When does a Dirac level dive? Critical couplings of the softened and screened field 1/((r + 0.02)(1 + r)) in two dimensions

In the continuum in two dimensions (ħ = c = 1, unit mass), the radial Dirac equations are G′ + κG/r = (1 + E − V)F and F′ − κF/r = (1 − E + V)G. Here V = −ζf, with f = 1/((r + 0.02)(1 + r)). For κ = −1/2, 1/2 and −3/2, bound the ζ at which the lowest level reaches the lower continuum, E = −1. Errors are relative to that ζ.

Bounds are rounded outwards (lower ones down, upper ones up). Errors come from the printed numbers.

At E = −1, eliminating F leaves the form ∫[(G′ + κG/r)²/(ζf) + (2 − ζf)G²] dr, which is positive until the level dives. Completing the square with any y(r) gives ζ ≥ inf L, where L = (2 + y′ − 2κy/r)/((1 + y²)f). Setting the form to zero for a trial G, with averages in G², gives ζ ≤ (1 + √(1 + PK))/P, with P = ⟨f⟩ and K = ⟨(G′/G + κ/r)²/f⟩. From a simple start, and with coefficients from convex optimization, each step adds the term that does best and can be rounded and proved in interval arithmetic, with near ties going to the shorter formula. A few of the others, picked by rank, are compared with it, using unrounded and uncertified optima. The tables give L at a few radii, the lower bound's error, and the time to round and prove it. Errors are measured from the middle of a validated node count's interval.

Take κ = −1/2.
1. With y = 0.9, L = (2 + 0.9/r)/(1.81f) ≥ 0.78, tightest at r ≈ 0.075.
2. Adding ln(1 + 20r) removes 89% of the error. That gain would be 103% as large with √r (which couldn't be rounded and proved) and 37% with r/(0.02 + r). With y = 0.15 + 0.71 ln(1 + 20r), y′ + y/r = 0.15/r + 0.71(ln(1 + 20r)/r + 20/(1 + 20r)) and L ≥ 1.117, tightest at r ≈ 0.021 and 0.19.
3. Adding √r removes 45% of the error. That gain would be 101% as large with r/(0.04 + r²) (a longer formula, which leaves nearly the same error) and 24% with r/(0.02 + r). The constant drops out. With y = 0.2 ln(1 + 20r) + 2.28√r, y′ + y/r = 0.2 ln(1 + 20r)/r + 4/(1 + 20r) + 3.42/√r and L ≥ 1.136, tightest at r ≈ 0.032 and 0.21.
4. Adding r/(0.0001 + r²) removes 43% of the error. That gain would be 80% as large with r e^(−100r) and under 1% with e^(−20r). With y = 0.1 ln(1 + 20r) + 2.614√r − 0.00095r/(0.0001 + r²), y′ + y/r = 0.1 ln(1 + 20r)/r + 2/(1 + 20r) + 3.921/√r − 19/(1 + 10000r²)² and L ≥ 1.146, tightest at r ≈ 0.0088 and 0.048.
A node count gives 1.1593 < ζ < 1.1594.
step | L(0.005) | L(0.028) | L(0.088) | L(0.25) | L(0.9) | error | time
1 | 2.53 | 0.93 | 0.79 | 1.04 | 2.90 | 33% | 10 ms
2 | 1.402 | 1.125 | 1.139 | 1.123 | 1.521 | 3.7% | 40 ms
3 | 1.407 | 1.138 | 1.145 | 1.138 | 1.319 | 2.0% | 40 ms
4 | 1.202 | 1.150 | 1.147 | 1.150 | 1.321 | 1.2% | 0.1 s
G = √r e^(−7.5r) has P ≈ 8.78638 and K = ⟨7.5²/f⟩ = 411/40 = 10.275, so ζ ≤ 1.202 (3.7%).

Take κ = 1/2.
1. With y = −0.9, L = (2 + 0.9/r)/(1.81f) ≥ 0.78, tightest at r ≈ 0.075.
2. Adding 1/√r removes 83% of the error. That gain would be 90% as large with ln(1 + 100r). With y = 0.6 − 0.38/√r, y′ − y/r = −0.6/r + 0.57/r^(3/2) and L ≥ 1.32, tightest at r ≈ 0.020 and 0.17.
3. Adding r e^(−10r) removes 57% of the error. That gain would be 89% as large with √r. With y = 0.85 − 0.39/√r − 4.2r e^(−10r), y′ − y/r = −0.85/r + 0.585/r^(3/2) + 42r e^(−10r) and L ≥ 1.384, tightest at r ≈ 0.025, 0.079 and 0.32.
A node count gives 1.43313 < ζ < 1.43314.
step | L(0.004) | L(0.023) | L(0.068) | L(0.2) | L(0.9) | error | time
1 | 3.02 | 1.00 | 0.79 | 0.95 | 2.90 | 46% | 10 ms
2 | 1.68 | 1.32 | 1.37 | 1.34 | 3.36 | 7.9% | 50 ms
3 | 1.721 | 1.387 | 1.385 | 1.407 | 2.559 | 3.4% | 0.1 s
G = r^(3/2) e^(−13r) has P ≈ 6.29101 and K = ⟨(2/r − 13)²/f⟩ = 13.22, so ζ ≤ 1.62 (13%). G = r² e^(−12r^(1/3)) has P ≈ 4.45579 and K = ⟨(2.5/r − 4/r^(2/3))²/f⟩ = 1919653/300300 ≈ 6.39245, so ζ ≤ 1.4431 (0.70%).

Take κ = −3/2.
1. With y = 0.9, L = (2 + 2.7/r)/(1.81f) ≥ 2.11, tightest at r ≈ 0.10.
2. Adding √r removes 97% of the error. That gain would be 96% as large with ln(1 + 20r). The constant drops out. With y = 2.864√r, y′ + 3y/r = 10.024/√r and L ≥ 2.439, tightest at r ≈ 0.060 and 0.26.
A node count gives 2.45056 < ζ < 2.45057.
step | L(0.02) | L(0.05) | L(0.11) | L(0.23) | L(0.6) | error | time
1 | 3.09 | 2.27 | 2.12 | 2.33 | 3.56 | 14% | 10 ms
2 | 2.554 | 2.441 | 2.444 | 2.440 | 2.503 | 0.47% | 30 ms
G = r^(3/2) e^(−15r) has P ≈ 7.16384 and K = ⟨15²/f⟩ = 40.1, so ζ ≤ 2.510 (2.4%). G = r^(5/2) e^(−17r^(1/3)) has P ≈ 6.68749 and K = ⟨(1/r − 17/(3r^(2/3)))²/f⟩ = 21698827/614250 ≈ 35.3257, so ζ ≤ 2.4528 (0.091%).

The local and trial bounds alone prove that κ = −1/2 dives before κ = 1/2, and prove that κ = 1/2 dives before κ = −3/2.